The equation of state of the spinless t–V model on the dimerized zigzag ladder

Spinless fermions move on an infinite one-dimensional lattice with sites A and B in each cell. Each cell's bonds, with the far end's cell offset in brackets, are of three types:
  α (strong): A–B, with t = 1, V = 0.5
  β (weak): B–A(1), with t = 0.8, V = 0.4
  γ (second neighbours): A–A(1), B–B(1), with t = 0.25, V = 0.12
Each site has four bonds.

  H = Σ_bonds [−t T_ij + V n_i n_j],

with T_ij = c†_i c_j + h.c. and n_i = c†_i c_i. Let e(n) be the ground-state energy per site at n fermions per site. What do bounds on it prove about the chemical potential, the charge gap at n = 1/2 and phase separation?

Bounds are rounded outwards (lower ones down, upper ones up), and the lines' intercepts down; a tiny safety margin can shift even round values. Percentages come from the printed numbers.

Lower bounds come from Anderson's argument. In a symmetry-averaged state equivalent terms have equal means, so one cell of H − μ Σ n_i has the same mean as any cluster operator h with the same total coefficient for each type of term. That mean is at least the lowest level of h over all particle numbers. All sites are equivalent. The coefficients are optimized on the sites A0 B0 A1 B1 A2 B2, and then on A0 B0 A1 B1 A2 B2 A3 B3 A4 B4 A5 B5 A6, in 4 s a point. Sites are named by position, so B1 is site B of cell 1. Upper bounds are from matrix-product states of bond dimension up to 56. The gap between the two is given relative to the energy that the upper bound gains over uncorrelated sites, filled at random.

At n = 1/2, with sites numbered from 1 as listed, the coefficients on six sites, at μ = 0.84, round to
  h = −0.3(T_12 + T_56)/2 − 0.7 T_34 − 0.8(T_23 + T_45)/2 − 0.4(T_13 + T_46)/2 − 0.1(T_24 + T_35)/2 + 0.1(n_1 n_2 + n_5 n_6)/2 + 0.4 n_3 n_4 + 0.4(n_2 n_3 + n_4 n_5)/2 + 0.06(n_1 n_3 + n_4 n_6)/2 + 0.18(n_2 n_4 + n_3 n_5)/2 − 0.19(n_1 + n_6)/2 − 0.75(n_2 + n_5)/2 − 0.74(n_3 + n_4)/2.
With 0, 1, 2, … fermions the lowest levels are about 0.00, −1.34, −1.846, −1.873, −1.82, −1.71, −0.54. The proved minimum gives e ≥ [−1.8732 + 0.84]/2 = −0.5166.

The table's other lower bounds, including all those on 13 sites, come from separate certificates that are not shown. Unless stated otherwise, what follows uses the better lower bound in each row. Each certificate holds at every density, as a line of slope μ below e(n).
n | lower bound, 6 sites | lower bound, 13 sites | upper bound | uncorrelated sites | gap | the better bound's line
1/6 | −0.3834 | −0.3588 | −0.3536 | 0.0158 | 1.4% | −0.0683 − 1.743n
1/4 | −0.5005 | −0.4830 | −0.4761 | 0.0356 | 1.3% | −0.203 − 1.12n
1/3 | −0.5825 | −0.5483 | −0.5411 | 0.0633 | 1.2% | −0.4223 − 0.378n
3/8 | −0.5804 | −0.5576 | −0.5500 | 0.0802 | 1.2% | −0.5385 − 0.051n
1/2 | −0.5166 | −0.4960 | −0.4942 | 0.1425 | 0.28% | −1.0525 + 1.113n
2/3 | −0.2271 | −0.2172 | −0.2147 | 0.2533 | 0.53% | −1.5792 + 2.043n
3/4 | −0.0373 | −0.0351 | −0.0338 | 0.3206 | 0.37% | −1.7556 + 2.294n
5/6 | 0.1612 | 0.1627 | 0.1632 | 0.3958 | 0.21% | −1.8573 + 2.424n
7/8 | 0.2634 | 0.2641 | 0.2645 | 0.4364 | 0.23% | −1.8674 + 2.436n
Exactly, e(0) = 0 and e(1) = 0.57.

Since e is convex, its slopes on either side of n lie between those of any chords to a lower and a higher density. The best chords give:
  n = 1/6: μ ≥ (−0.3588 − 0)/(1/6) ≥ −2.16 and μ ≤ (−0.4761 + 0.3588)/(1/12) ≤ −1.40
  n = 1/4: μ ≥ (−0.4830 + 0.3536)/(1/12) ≥ −1.56 and μ ≤ (−0.5411 + 0.4830)/(1/12) ≤ −0.69
  n = 1/3: μ ≥ (−0.5483 + 0.4761)/(1/12) ≥ −0.87 and μ ≤ (−0.5500 + 0.5483)/(1/24) ≤ −0.04
  n = 3/8: μ ≥ (−0.5576 + 0.5411)/(1/24) ≥ −0.40 and μ ≤ (−0.4942 + 0.5576)/0.125 ≤ 0.51
  n = 1/2: μ ≥ (−0.4960 + 0.5500)/0.125 ≥ 0.43 and μ ≤ (−0.2147 + 0.4960)/(1/6) ≤ 1.69
  n = 2/3: μ ≥ (−0.2172 + 0.4942)/(1/6) ≥ 1.66 and μ ≤ (−0.0338 + 0.2172)/(1/12) ≤ 2.21
  n = 3/4: μ ≥ (−0.0351 + 0.2147)/(1/12) ≥ 2.15 and μ ≤ (0.1632 + 0.0351)/(1/12) ≤ 2.38
  n = 5/6: μ ≥ (0.1627 + 0.0338)/(1/12) ≥ 2.35 and μ ≤ (0.2645 − 0.1627)/(1/24) ≤ 2.45
  n = 7/8: μ ≥ (0.2641 − 0.1632)/(1/24) ≥ 2.42 and μ ≤ (0.57 − 0.2641)/0.125 ≤ 2.45
The charge gap at n = 1/2, the jump of the slope, is at most 1.69 − 0.43 = 1.26. Chords cannot show that it is positive.

If two densities coexist, e is linear between them. That rules out these pairs, and any that enclose them:
  0 and 1/4: mixed with weights 1/3 and 2/3, they have energy at least −0.3220, but e(1/6) ≤ −0.3536;
  1/6 and 1/3: mixed with weights 1/2 and 1/2, they have energy at least −0.4536, but e(1/4) ≤ −0.4761;
  1/4 and 3/8: mixed with weights 1/3 and 2/3, they have energy at least −0.5328, but e(1/3) ≤ −0.5411;
  1/3 and 1/2: mixed with weights 3/4 and 1/4, they have energy at least −0.5353, but e(3/8) ≤ −0.5500;
  3/8 and 2/3: mixed with weights 4/7 and 3/7, they have energy at least −0.4118, but e(1/2) ≤ −0.4942;
  1/2 and 3/4: mixed with weights 1/3 and 2/3, they have energy at least −0.1888, but e(2/3) ≤ −0.2147;
  2/3 and 5/6: mixed with weights 1/2 and 1/2, they have energy at least −0.0273, but e(3/4) ≤ −0.0338;
  3/4 and 7/8: mixed with weights 1/3 and 2/3, they have energy at least 0.1643, but e(5/6) ≤ 0.1632;
  5/6 and 1: mixed with weights 3/4 and 1/4, they have energy at least 0.26452, but e(7/8) ≤ 0.2645.

At a given μ the density minimizes e − μn. A line a + sn and a trial value Φ of e − μn then require a + (s − μ)n ≤ Φ.
  At μ = −1 the state with n = 1/4 reaches −0.2261, so n ≥ (−0.2261 + 0.0683)/(−1.743 + 1) ≥ 0.21 and n ≤ (−0.2261 + 0.4223)/(−0.378 + 1) ≤ 0.32.
  At μ = 0 the state with n = 3/8 reaches −0.5500, so n ≥ (−0.5500 + 0.4223)/(−0.378) ≥ 0.33 and n ≤ (−0.5500 + 1.0525)/1.113 ≤ 0.46.
  At μ = 1 the state with n = 1/2 reaches −0.9942, so n ≥ (−0.9942 + 0.5385)/(−0.051 − 1) ≥ 0.43 and n ≤ (−0.9942 + 1.0525)/(1.113 − 1) ≤ 0.52.
  At μ = 1.5 the state with n = 1/2 reaches −1.2442, so n ≥ (−1.2442 + 1.0525)/(1.113 − 1.5) ≥ 0.49 and n ≤ (−1.2442 + 1.5792)/(2.043 − 1.5) ≤ 0.62.